Temple's inequality by Wick ordering in three dimensions

(a) A particle in three dimensions has H = −∇² + V with V = x²z²/2 + y⁴/4 + z⁴/5 + x² + xy + y² + yz/5 + z² (ħ²/2m = 1). E₀ is its lowest energy. Enclose E₀ from the mean and variance of H in a Gaussian.
(b) As in (a), with V = x²z²/2 + y⁴/4 + z⁴/5 + x² + xy + y² + yz/5 + 4z².

Bounds are rounded outwards (lower ones down, upper ones up), and energy variances are rounded up. Gaps and percentages come from the rounded numbers as printed.

(a) The ground state is unchanged by every reversal of coordinates that keeps V; let E₁ be the next such level. With V₀ = 16x²/25 + y² + 36z²/25,
  V − V₀ = (1/4)(y² − 8/5)² + (1/5)(z² − 57/50)² + (1/2)(xz − 1/10)² + (9/25)(x + 25y/18 + 5z/36)² + (19/180)(y + 11z/38)² + z²/4750 − 22623/25000
V₀'s first such excited state is the one that grows as x² times its Gaussian, at 4/5 + 1 + 6/5 + 8/5 + 8/5 = 31/5, so E₁ ≥ 31/5 − 22623/25000 > 26/5 = ρ. If E₁ ≥ ρ, then (H − E₀)(H − ρ) ≥ 0, so a state of mean energy η < ρ and variance σ² gives Temple's bounds η − σ²/(ρ − η) ≤ E₀ ≤ η.

If a Gaussian φ² gives x the variance α, the Wick powers :x²: = x² − α, :x³: = x³ − 3αx and :x⁴: = x⁴ − 6αx² + 3α² are orthogonal, with ⟨(:xⁿ:)²⟩ = n!αⁿ. Mixed powers are their products. In them, the constant term of Hφ/φ is η and the rest gives σ².

Take φ = e^(−x²/2 − y²/2 − z²/2), with variances (1/2, 1/2, 1/2). Then
  Hφ/φ = x²z²/2 + y⁴/4 + z⁴/5 + xy + yz/5 + 3
    = (1/2):x²z²: + (1/4):y⁴: + (1/5):z⁴: + (1/4):x²: + :xy: + (3/4):y²: + (1/5):yz: + (17/20):z²: + 277/80
  σ² = (1/2)²(1/4) + (1/4)²(3/2) + (1/5)²(3/2) + (1/4)²(1/2) + (1/4) + (3/4)²(1/2) + (1/5)²(1/4) + (17/20)²(1/2) ≤ 1.15
with 31% of that from :z²:. So η = 277/80 and E₀ ≥ 277/80 − 1.15/(26/5 − 277/80) = 31143/11120 > 2.800.

Take φ = e^(−5x²/8 − 5y²/8 − 5z²/8), with variances (2/5, 2/5, 2/5). Then
  Hφ/φ = x²z²/2 + y⁴/4 + z⁴/5 − 9x²/16 + xy − 9y²/16 + yz/5 − 9z²/16 + 15/4
    = (1/2):x²z²: + (1/4):y⁴: + (1/5):z⁴: − (29/80):x²: + :xy: + (3/80):y²: + (1/5):yz: + (47/400):z²: + 3371/1000
  σ² = (1/2)²(64/625) + (1/4)²(384/625) + (1/5)²(384/625) + (29/80)²(8/25) + (4/25) + (3/80)²(8/25) + (1/5)²(4/25) + (47/400)²(8/25) ≤ 0.302
with 53% of that from :xy:. So η = 3371/1000 and E₀ ≥ 3371/1000 − 0.302/(26/5 − 3371/1000) > 3.205.

So 3.205 ≤ E₀ ≤ 3.371, a gap of 5.0% of the zero-point energy. Numerically (uncertified) E₀ ≈ 3.3105. On the same scale the lower bounds 2.800 and 3.205 miss it by 15% and 3.2%, and the upper bounds 3.463 and 3.371 by 4.6% and 1.8%.

(b) With V₀ = 16x²/25 + 16y²/25 + 4z²,
  V − V₀ = (1/4)(y² − z²/2 − 39/50)² + (11/80)(z² − 39/55)² + x²z²/2 + (1/4)(yz + 2/5)² + (9/25)(x + 25y/18)² + y²/18 − 1796/6875
V₀'s first such excited state is the one that grows as x² times its Gaussian, at 4/5 + 4/5 + 2 + 8/5 + 8/5 = 34/5, so E₁ ≥ 34/5 − 1796/6875 > 13/2 = ρ.

Take φ = e^(−x²/2 − y²/2 − z²), with variances (1/2, 1/2, 1/4). Then
  Hφ/φ = x²z²/2 + y⁴/4 + z⁴/5 + xy + yz/5 + 4
    = (1/2):x²z²: + (1/4):y⁴: + (1/5):z⁴: + (1/8):x²: + :xy: + (3/4):y²: + (1/5):yz: + (11/20):z²: + 343/80
  σ² = (1/2)²(1/16) + (1/4)²(3/2) + (1/5)²(3/32) + (1/8)²(1/2) + (1/4) + (3/4)²(1/2) + (1/5)²(1/8) + (11/20)²(1/8) ≤ 0.695
with 40% of that from :y²:. So η = 343/80 and E₀ ≥ 343/80 − 0.695/(13/2 − 343/80) = 56263/14160 > 3.97.

So 3.97 ≤ E₀ ≤ 4.29, a gap of 7.6% of the zero-point energy. Numerically (uncertified) E₀ ≈ 4.191. On the same scale the lower bound misses it by 5.3%, and the upper by 2.4%.